Spin conditions in density-matrix bounds: AsSe, (7e, 6o)

The bond length is set to 2.14 Å. H is the Coulomb Hamiltonian of 7 electrons in the 6 natural orbitals of a ²B₂ CASSCF/cc-pVDZ solution, with 30 inner orbitals (16 a₁, 2 a₂, 6 b₁, 6 b₂) kept full. This finite model is defined by its integrals in double precision, and its lower bounds say nothing about the continuum.

Orbitals (C2v labels; main atomic weights):
1 (b₂): π; Se 4p 74%, As 4p 25%
2 (a₁): σ; Se 4p 56%, As 4p 41%
3 (b₁): π; Se 4p 63%, As 4p 36%
4 (b₂): π*; As 4p 74%, Se 4p 26%
5 (b₁): π*; As 4p 62%, Se 4p 37%
6 (a₁): σ*; As 4p 44%, Se 4p 35%

The determinant Φ with occupations |222100⟩ and unpaired spins up lies at −4633.9811 hartree. E is H's lowest doublet eigenvalue, in millihartree (mEh) from there, and −E will be called the correlation energy. How much does each way of imposing the spin tighten the lower bound, and can the bounds order the doublet and the quartet of this H?

Energy bounds are rounded outwards (lower ones down, upper ones up). The gaps and percentages that follow come from the printed numbers.

⟨H⟩ is linear in the one- and two-electron density matrices (the moments), so its minimum under conditions that every state obeys is a lower bound, here certified in interval arithmetic. The minimizing moments are called the optimum. With annihilators a, occupations n = a†a and their total N, ⟨B†B⟩ ≥ 0 for any linear combination B of monomials aa (D), a†a† (Q) or a†a (G). For aaa (T1) or a†aa (T2), the three-electron terms cancel in ⟨B†B + BB†⟩ ≥ 0. T2′ is ⟨B†B + CC†⟩ ≥ 0, where C is of type a†aa and B adds single annihilators to it.

Full CI (54 ²B₂ functions) gives a state Ψ with the leading weights |222100⟩ 0.916, |220120⟩ 0.033, |121210⟩ 0.017, |211111⟩ 0.013, |112201⟩ 0.0062, |202102⟩ 0.0052 and occupations 1.972, 1.966, 1.893, 1.026, 0.109, 0.035. Ψ proves E ≤ −60.089 and is numerically exact, so a lower bound's gap to that is its own slack. The lowest quartet (⁴B₂, led by |221110⟩ 0.967, |121210⟩ 0.011) is at most 36.103 and the lowest sextet (⁶A₁, led by |121111⟩ 0.985, |111112⟩ 0.015) is at most 320.3.

With only ⟨X(N − 7)⟩ = 0, for X = 1 or a†a, every spin is admitted. ⟨X(S_z − 1/2)⟩ = 0 admits every S ≥ 1/2. ⟨S²⟩ = 3/4 can also be put on spin-averaged moments. One can also fix ⟨S²⟩ together with any S_z of the doublet. In the top component, S_z = 1/2, which is Ψ's and has 4 ↑ and 3 ↓ electrons, ⟨S₋S₊⟩ = 3/4 − 1/2×3/2 = 0, so ⟨XS₊⟩ = 0 as well.

Lower bounds on E, with gaps over the correlation energy:
imposed | moments | DQG | DQG+T1 | DQG+T1+T2′ | seconds | ⟨S²⟩ at DQG
no spin | 120 | −67.21 (12%) | −63.86 (6.3%) | −60.744 (1.1%) | 0.04/0.05/0.2 | 0.89
S², averaged | 120 | −66.44 (11%) | −63.46 (5.6%) | −60.727 (1.1%) | 0.03/0.05/0.2 | 0.75
S_z = 1/2 alone | 276 | −63.33 (5.4%) | −61.995 (3.2%) | −60.361 (0.45%) | 0.08/0.1/0.8 | 0.78
S², S_z = 1/2, S₊ | 276 | −63.03 (4.9%) | −61.952 (3.1%) | −60.350 (0.43%) | 0.08/0.2/0.7 | 0.75

The top component closes 54% of the averaged DQG gap.

With S_z = 1/2 alone, the DQG optimum breaks ⟨XS₊⟩ = 0 for X = a†₅↓a₅↑.
term of XS₊ | Ψ | that optimum
a†₁↑a†₅↓a₅↑a₁↓ | 0.003 | 0.003
a†₂↑a†₅↓a₅↑a₂↓ | 0.002 | 0.005
a†₃↑a†₅↓a₅↑a₃↓ | −0.012 | −0.010
a†₄↑a†₅↓a₅↑a₄↓ | −0.001 | 0.006
n₅↓ − n₅↑n₅↓ | 0.012 | 0.016
a†₅↓a†₆↑a₆↓a₅↑ | −0.003 | −0.006
sum | 0.001 (0 before rounding) | 0.014

Even in the top component, the DQG optimum violates T1, for example on orbitals 3 [π] and 5 [π*]. For B = a₅↓a₅↑a₃↓ (braces are anticommutators), {B†, B} = n₃↓n₅↑n₅↓ + (1−n₃↓)(1−n₅↑)(1−n₅↓) = 1 − n₃↓ − n₅↑ − n₅↓ + n₃↓n₅↑ + n₃↓n₅↓ + n₅↑n₅↓ has the mean 0.001 in Ψ, but −0.003 in that optimum. Alone, this inequality gives E ≥ −63.01, closing 0.7% of the gap.

There too, the DQG optimum violates T2, for example on orbitals 2 [σ], 4 [π*] and 6 [σ*]. For B = a†₄↓a₆↑a₂↑, {B†, B} = n₂↑(1−n₄↓)n₆↑ + (1−n₂↑)n₄↓(1−n₆↑) = n₄↓ − n₂↑n₄↓ + n₂↑n₆↑ − n₄↓n₆↑ has the mean 0.001 in Ψ, but −0.002 in that optimum. Alone, this inequality gives E ≥ −63.00, closing 1.0% of the gap.

With averaged moments, the DQG optimum violates T1, for example on orbitals 1 [π] and 4 [π*]. For B = a₄↓a₄↑a₁↑, {B†, B} = n₁↑n₄↑n₄↓ + (1−n₁↑)(1−n₄↑)(1−n₄↓) = 1 − n₁↑ − n₄↑ − n₄↓ + n₁↑n₄↑ + n₁↑n₄↓ + n₄↑n₄↓ has the mean 0.013 in the averaged Ψ, but −0.003 in that optimum.

The quartet is bounded with averaged moments and ⟨S²⟩ = 15/4. With the top component's bounds and the two trial energies, that encloses its height above the doublet.
conditions | quartet ≥ | at least | at most
DQG | 23.89 | 23.89 − (−60.089) = 83.979 | 36.103 − (−63.03) = 99.133
DQG+T1 | 32.50 | 32.50 − (−60.089) = 92.589 | 36.103 − (−61.952) = 98.055
DQG+T1+T2′ | 34.205 | 34.205 − (−60.089) = 94.294 | 36.103 − (−60.350) = 96.453
DQG proves that the doublet is the lower of the two in these orbitals, and the last rung pins the splitting to a width of 2.159, or 2.2% of the trial energies' difference.